An organic radical with 18 nuclei, in a field

An electron spin 1/2 has H = 100 Sᶻ + Σ A S·I (model values, MHz) with 2 × ¹H (I = 1/2, A = 6), 3 × ¹⁹F (I = 1/2, A = 3), 6 × ²H (I = 1, A = 1), 2 × ¹H (I = 1/2, A = −8), 2 × ¹⁴N (I = 1, A = −20) and 3 × ¹H (I = 1/2, A = −24). Bound the lowest energy E at M = Sᶻ + Σ Iᶻ = −17/2, 1/2 and 13/2.

Bounds are rounded outwards (lower ones down, upper ones up), and the pieces' minima and the coefficients in Hψ/ψ are rounded down. Gains and percentages come from the printed bounds.

A star of bonds has no sign problem, so by Perron–Frobenius each group's total spin K is maximal in the lowest state, K = (1, 3/2, 6, 1, 2, 3/2). Give each a piece A S·K + βSᶻ − μm, with m = Sᶻ + Kᶻ. These sum to H − μM if Σβ = 100 + 5μ, and then E ≥ μM + the sum of their minima. Their lower Breit–Rabi levels are −A/4 − μm − ½√(A²(K+½)² + 2Aβm + β²), or AK/2 ± β/2 − μm in the stretched states m = ±(K+½). With μ = 0, β = (52, 31, 17, 0, 0, 0) gives E ≥ −29.326 − 17.948 − 11.633 − 4.000 − 20.000 − 18.000 = −100.907 at every M.

Barta's bound is E ≥ min Hψ/ψ for any ψ > 0, with the off-diagonal elements made negative. View a group as 2K qubits with n up, and take ψ = Π zⁿ. To the diagonal energy, flip-flops add −Σ|A|z(2K − n)/2 with the electron up, and −Σ|A|n/(2z) with it down.

M = −17/2. The basis state Sᶻ = −1/2, Kᶻ = (1, 3/2, −6, −1, −2, −3/2) gives E ≤ −(100 + 6×1 + 3×3/2 − 1×6 + 8×1 + 20×2 + 24×3/2)/2 = −94.25. With μ = −1.43 the minima are:
  A = 6, β = 61.6, at m = 1/2: −1.5 + 0.715 − ½√(9² + 369.6 + 61.6²) ≥ −33.363
  A = 3, β = 38.6, at m = 0: −0.75 − ½√(6² + 38.6²) ≥ −20.282
  A = 1, β = 7.8, at m = −13/2 (stretched): 3 − 3.9 − 9.295 ≥ −10.195
  A = −8, β = −3.5, at m = −3/2 (stretched): −4 + 1.75 − 2.145 ≥ −4.395
  A = −20, β = −6.4, at m = −5/2 (stretched): −20 + 3.2 − 3.575 ≥ −20.375
  A = −24, β = −5.25, at m = −2 (stretched): −18 + 2.625 − 2.86 ≥ −18.235
So E ≥ −33.363 − 20.282 − 10.195 − 4.395 − 20.375 − 18.235 + 12.155 = −94.69. With z = (9.48, 9.39, 0.431, 0.707, 0.858, 0.881), Hψ/ψ is at least:
  electron up, Σn = 4: −89.663 + 31.44n₁ + 15.585n₂ + 0.715n₃ − 1.172n₄ − 1.42n₅ − 1.428n₆, least at (0, 0, 0, 0, 1, 3): −95.367
  electron down, Σn = 5: −83.75 − 3.317n₁ − 1.66n₂ − 1.661n₃ − 1.658n₄ − 1.656n₅ − 1.621n₆, least at (2, 0, 3, 0, 0, 0): −95.367
So E ≥ −95.367 by Barta. Diagonalizing 309 states certifies [−94.461349, −94.461348], with ⟨Kᶻ⟩ ≈ (0.99, 1.49, −6.00, −1.00, −2.00, −1.50).

M = 1/2. The basis state Sᶻ = −1/2, Kᶻ = (1, 3/2, 3, −1, −2, −3/2) gives E ≤ −(100 + 6×1 + 3×3/2 + 1×3 + 8×1 + 20×2 + 24×3/2)/2 = −98.75. With μ = −0.463 the minima are:
  A = 6, β = 45.01, at m = 1/2: −1.5 + 0.2315 − ½√(9² + 270.06 + 45.01²) ≥ −25.646
  A = 3, β = 26.02, at m = 1: −0.75 + 0.463 − ½√(6² + 156.12 + 26.02²) ≥ −15.028
  A = 1, β = 31.97, at m = 3/2: −0.25 + 0.6945 − ½√(6.5² + 95.91 + 31.97²) ≥ −16.587
  A = −8, β = −1.285, at m = −3/2 (stretched): −4 + 0.6425 − 0.6945 ≥ −4.052
  A = −20, β = −2.23, at m = −5/2 (stretched): −20 + 1.115 − 1.1575 ≥ −20.043
  A = −24, β = −1.8, at m = −2 (stretched): −18 + 0.9 − 0.926 ≥ −18.026
So E ≥ −25.646 − 15.028 − 16.587 − 4.052 − 20.043 − 18.026 − 0.2315 = −99.6135. With z = (6.96, 6.96, 7.38, 1, 1, 1), Hψ/ψ is at least:
  electron up, Σn = 13: −117.61 + 23.88n₁ + 11.94n₂ + 4.19n₃, least at (0, 0, 4, 2, 4, 3): −100.85
  electron down, Σn = 14: −83.75 − 3.432n₁ − 1.716n₂ − 0.568n₃, least at (2, 3, 9, 0, 0, 0): −100.874
So E ≥ −100.874 by Barta. Diagonalizing 1432 states certifies [−99.02848, −99.02847], with ⟨Kᶻ⟩ ≈ (0.99, 1.49, 3.00, −1.00, −1.99, −1.49).

M = 13/2. The basis state Sᶻ = −1/2, Kᶻ = (1, 3/2, 6, 1, −1, −3/2) gives E ≤ −(100 + 6×1 + 3×3/2 + 1×6 − 8×1 + 20×1 + 24×3/2)/2 = −82.25. With μ = 5 the minima are:
  A = 6, β = 14, at m = 1/2: −1.5 − 2.5 − ½√(9² + 84 + 14²) ≥ −13.500
  A = 3, β = 7, at m = 1: −0.75 − 5 − ½√(6² + 42 + 7²) ≥ −11.385
  A = 1, β = 1, at m = 11/2: −0.25 − 27.5 − ½√(6.5² + 11 + 1²) ≥ −31.433
  A = −8, β = 27, at m = 1/2: 2 − 2.5 − ½√(12² − 216 + 27²) ≥ −13.317
  A = −20, β = 45, at m = −5/2 (stretched): −20 − 22.5 + 12.5 ≥ −30.000
  A = −24, β = 31, at m = −2 (stretched): −18 − 15.5 + 10 ≥ −23.500
So E ≥ −13.500 − 11.385 − 31.433 − 13.317 − 30.000 − 23.500 + 32.5 = −90.635. With z = (4.1, 9.1, 29, 4.8, 2.5, 2), Hψ/ψ is at least:
  electron up, Σn = 19: −366.2 + 15.3n₁ + 15.15n₂ + 15n₃ + 15.2n₄ + 15n₅ + 12n₆, least at (0, 0, 12, 0, 4, 3): −90.2
  electron down, Σn = 20: −83.75 − 3.732n₁ − 1.665n₂ − 0.518n₃ + 3.166n₄ + 6n₅ + 6n₆, least at (2, 3, 12, 2, 1, 0): −90.093
So E ≥ −90.2 by Barta. Diagonalizing 720 states certifies [−87.0361, −87.0360], with ⟨Kᶻ⟩ ≈ (0.99, 1.49, 6.00, 0.86, −1.25, −1.12).

Each bound's distance from the upper end of E's enclosure, relative to that end's gain below the basis state. The last two bounds optimize a log ψ that is quadratic in the n's:
M | gain | pieces | Barta | quadratic, lower | quadratic, upper
−17/2 | 0.211348 | 108% | 429% | −94.46218 (0.39%) | −94.461306 (0.020%)
1/2 | 0.27847 | 210% | 663% | −99.145 (42%) | −99.02764 (0.30%)
13/2 | 4.786 | 75% | 66% | −87.71 (14%) | −87.0310 (0.10%)